A Delsarte–Yudin test of the axes through an eigenspace embedding of the Johnson graph J(8, 3) as a ground state of −ln r on ℝP²⁷

N = 56 undirected axes in ℝ²⁸ act as classical particles. Two at an angle θ have the distance r = sin θ. The energy E sums −ln r over all 1540 pairs, and E₀ is its minimum. The candidate is the axes through the vertices of the Johnson graph J(8, 3), which is distance-regular with intersection array {15, 8, 3; 1, 4, 9}, projected on the eigenspace −3 of its adjacency matrix and normalized.

Bounds are rounded outwards (lower ones down, upper ones up). Unlike other decimals, differences from a bound (also as percentages) use its printed value.

A vertex has 15, 30, 10 others at graph distances 1, 2, 3. The eigenvalue equation for the inner products t_i at distance i reads 15t₁ = −3, 1 + 6t₁ + 8t₂ = −3t₁, 4t₁ + 8t₂ + 3t₃ = −3t₂, so they are −1/5, 1/10, −1/10. Their squares sum to 2 over all vertices, which confirms the dimension 56/2 = 28. For axes these inner products are squared.

With t = cos²θ, a pair has f(t) = −½ ln(1 − t). The zonal polynomials of ℝP²⁷ are P₁ = (28t − 1)/27, P₂ = (320t² − 60t + 1)/261, P₃ = (13056t³ − 5440t² + 480t − 5)/8091, … Decimals are calculated from unrounded values, and then rounded.
t | partners n | f | P₁ | P₂ | P₃
1/100 | 40 | 0.00502517 | −2/75 | 6/3625 | −9.0340×10⁻⁵
1/25 | 15 | 0.020411 | 1/225 | −37/10875 | 0.00078255
So E/N = ½ Σ n f = 0.253586. The candidate's structure factors S_k = 1 + Σ n P_k are S₁ = 0, S₂ = 736/725, S₃ = 113288/112375, so it's a 1-design. Any configuration's S_k are sums of squares, and for h = Σ c_k P_k,
2E/N = 56c₀ − h(1) + Σ n (f − h) + Σ_(k≥1) c_k S_k.
A bound needs h ≤ f and c₁, c₂, … ≥ 0.

Interpolating f at its own 1/100, 1/100, 1/25, 1/25 gives Newton coefficients 0.00502517, 0.505051, 0.260349, 0.17987, and h = 0.018849 + 0.534443 P₁ + 0.264672 P₂ + 0.111468 P₃. It proves E₀/N ≥ 0.0630, and misses the candidate by (c₂S₂ + c₃S₃)/2 ≈ 0.191.

With S₁ = 0 the 55 partners have the mean t = 1/55, so Jensen's inequality suggests a tangent there. At t = 1/55, f = 0.00917457 and f′ = 0.509259, so the tangent is h = 0.0181031 + 0.491071 P₁. The slack f − h = (t − 1/55)² f⁽²⁾(ξ)/2 is nonnegative, like every derivative of f. Hence E₀/N ≥ (56c₀ − h(1))/2 ≈ (56 × 0.0181031 − 0.50917)/2, and
0.25230 ≤ E₀/N ≤ 0.25359.

These bounds differ by 0.00129, which is 0.49% of the 0.265 saved over random positions. Of the slack, 26.9% comes from t = 1/100 and 73.1% from t = 1/25. The candidate is not a ground state: numerical descent reaches a verified E/N ≤ 0.25256, which is below the candidate's E/N by 0.00103, or 80% of the gap. So 0.25230 ≤ E₀/N ≤ 0.25256.